A Delsarte–Yudin test of the axes through a cyclic code of length 11 and dimension 5 over GF(5) as a ground state of 1/r⁴ on ℝP⁴³

N = 3125 undirected axes in ℝ⁴⁴ act as classical particles. Two at an angle θ have the distance r = sin θ. The energy E sums 1/r⁴ over all 4881250 pairs, and E₀ is its minimum. The candidate is the axes through the sequences of length 11 over GF(5) that obey the linear recurrence with characteristic polynomial z⁵ + 2z⁴ + 4z³ + z² + z + 4, with each symbol replaced by a vertex of a regular simplex in ℝ⁴ centred at 0 and the whole vector normalized.

Bounds are rounded outwards (lower ones down, upper ones up). Unlike other decimals, differences from a bound (also as percentages) use its printed value.

Words that differ in w places have the inner product 1 − (5/44)w. The code is linear, and listing it gives each word's partners as 220 at w = 6, 220 at w = 7, 880 at w = 8, 660 at w = 9, 924 at w = 10, 220 at w = 11. For axes these inner products are squared.

With t = cos²θ, a pair has f(t) = 1/(1 − t)². The zonal polynomials of ℝP⁴³ are P₁ = (44t − 1)/43, P₂ = (736t² − 92t + 1)/645, P₃ = (8320t³ − 2400t² + 144t − 1)/6063, … Decimals are calculated from unrounded values, and then rounded.
t | partners n | f | P₁ | P₂ | P₃
1/1936 | 660 | 1.0010339 | −1/44 | 173/117128 | −0.00015277
1/121 | 880 | 14641/14400 | −7/473 | 283/629563 | 5.0892×10⁻⁶
9/484 | 924 | 234256/225625 | −2/473 | −1336/1888689 | 0.00014866
81/1936 | 220 | 1.0892382 | 37/1892 | −0.0024199 | 0.00023635
1/16 | 220 | 256/225 | 7/172 | −1/344 | 7/64672
49/484 | 220 | 234256/189225 | 38/473 | −752/629563 | −0.00039369
So E/N = ½ Σ n f = 1638.5274. The candidate's structure factors S_k = 1 + Σ n P_k are S₁ = 0, S₂ = 96875/343398, S₃ = 1.0302, so it's a 1-design. Any configuration's S_k are sums of squares, and for h = Σ c_k P_k,
2E/N = 3125c₀ − h(1) + Σ n (f − h) + Σ_(k≥1) c_k S_k.
A bound needs h ≤ f and c₁, c₂, … ≥ 0.

In an ideal 2-design, the 3124 partners would have Σt = 3081/44, Σt² = 7351/2024. Radau quadrature puts them at 0 and the root of 141726t − 7351, that is at 0, 0.0519, with weights 1773.97, 1350.03. Let h touch f nearby. The divided differences of f at 0, 1/19, 1/19 are
order 0: 1, 361/324, 361/324
order 1: 703/324, 6859/2916
order 2: 2527/729
Newton's products expand as
t = 1/44 + (43/44) P₁
t(t − 1/19) = 1/3496 + (43/608) P₁ + (645/736) P₂
So h = 1.0503041 + (607031/256608) P₁ + (543305/178848) P₂. The slack f − h = (361/2916)t(t − 1/19)²(37 − 28t)/(1 − t)² is nonnegative on [0, 1). Hence E₀/N ≥ (3125c₀ − h(1))/2 ≈ (3125 × 1.0503041 − 697/108)/2, and
1637.873 ≤ E₀/N ≤ 1638.528.

These bounds differ by 0.655, which is 25% of the 2.60 saved over random positions. Of the slack, 0.3% comes from t = 1/1936, 5.1% from t = 1/121, 7.1% from t = 9/484, 0.4% from t = 81/1936, 0.5% from t = 1/16, 21.1% from t = 49/484 and 65.5% from S₂.

Lower degrees give 1634.4 (degree 1, contacts at 0.022).